Temple's inequality for a Hulthén potential with exponential terms

(a) A particle in three dimensions has H = −∇² + V with V = −16/(e^r − 1) + e^(−r) (ħ²/2m = 1). E₀ is its lowest energy. Enclose E₀ from the mean and variance of H in simple states, with a proved bound on the next level.
(b) As in (a), with V = −16/(e^r − 1) + 16e^(−r).

Bounds are rounded outwards (lower ones down, upper ones up), and energy variances are rounded up. Gaps and percentages come from the rounded numbers as printed.

(a) The ground state has no node, so work among s states. On u = rψ, with u(0) = 0, H acts as −u″ + Vu. Put z = 1 − e^(−r) ∈ (0, 1), so that z′ = 1 − z and V = −16/z + 17 − z.

Let E₁ be the bottom of the rest of the spectrum in this sector. The Hulthén potential V₀ = −16/z has levels eₙ = −(16 + (n + 1)²)²/(2n + 2)² while (n + 1)² < 16, and a continuum from −16. Since
  V − V₀ − 16 = 1 − z ≥ 0
min–max gives E₁ ≥ −25 + 16 = −9.

If E₁ ≥ ρ, then (H − E₀)(H − ρ) ≥ 0, so a state of mean energy η < ρ and variance σ² gives Temple's bounds η − σ²/(ρ − η) ≤ E₀ ≤ η. Take ρ = −9.

For u = φ = z e^(−15r/2), (H + 221/4)u = −zφ. Averaging over the normalized φ², ⟨zⁿ⁺¹⟩/⟨zⁿ⟩ = (n + 3)/(n + 18), so ⟨z⟩ = 1/6 and ⟨z²⟩ = 2/57. Then
  (u, (H + 221/4)u) = ⟨−z⟩ = −1/6
  ‖(H + 221/4)u‖² = ⟨z²⟩ = 2/57
so η = −221/4 − 1/6 = −665/12 and σ² = 2/57 − (1/6)² = 5/684. Thus E₀ ≥ −665/12 − (5/684)/(−9 + 665/12) > −55.416825.

So −55.416825 ≤ E₀ ≤ −55.416666, a gap of 0.00029% of the binding energy. Numerically (uncertified) E₀ ≈ −55.4167753. On the same scale the lower bound misses it by under 0.0001%, and the upper by 0.00020%. With the numerical E₁ ≈ −8.517 for ρ, this state would give about −55.4168225 (uncertified).

(b) Put z = 1 − e^(−r) ∈ (0, 1), so that z′ = 1 − z and V = −16/z + 32 − 16z.

The Hulthén potential V₀ = −17/z has levels eₙ = −(17 + (n + 1)²)²/(2n + 2)² while (n + 1)² < 17, and a continuum from −17. Since
  z(V − V₀ − 17) = 1 + 15z − 16z² = (1 − z)(1 + 16z) ≥ 0
min–max gives E₁ ≥ −441/16 + 17 = −169/16.

Take ρ = −169/16.

For u = (1 − z/2)φ with φ = z e^(−7r), (H + 43)u = (2 − 13z + 8z²)φ. Averaging over the normalized φ², ⟨zⁿ⁺¹⟩/⟨zⁿ⟩ = (n + 3)/(n + 17), so ⟨z⟩ = 3/17, ⟨z²⟩ = 2/51, ⟨z³⟩ = 10/969 and ⟨z⁴⟩ = 1/323. Then
  ‖u‖² = ⟨1 − z + z²/4⟩ = 1 − 3/17 + 1/102 = 5/6
  (u, (H + 43)u) = ⟨2 − 14z + 29z²/2 − 4z³⟩ = 2 − 42/17 + 29/51 − 40/969 = 55/969
  ‖(H + 43)u‖² = ⟨4 − 52z + 201z² − 208z³ + 64z⁴⟩ = 4 − 156/17 + 134/17 − 2080/969 + 64/323 = 734/969
so η = −43 + (55/969)/(5/6) = −13867/323 and σ² = (734/969)/(5/6) − (22/323)² < 0.905. Thus E₀ ≥ −13867/323 − 0.905/(−169/16 + 13867/323) > −42.9599.

So −42.9599 ≤ E₀ ≤ −42.9318, a gap of 0.065% of the binding energy. Numerically (uncertified) E₀ ≈ −42.94571. On the same scale the lower bound misses it by 0.033%, and the upper by 0.032%. With the numerical E₁ ≈ −1.819 for ρ, this state would give about −42.95390 (uncertified).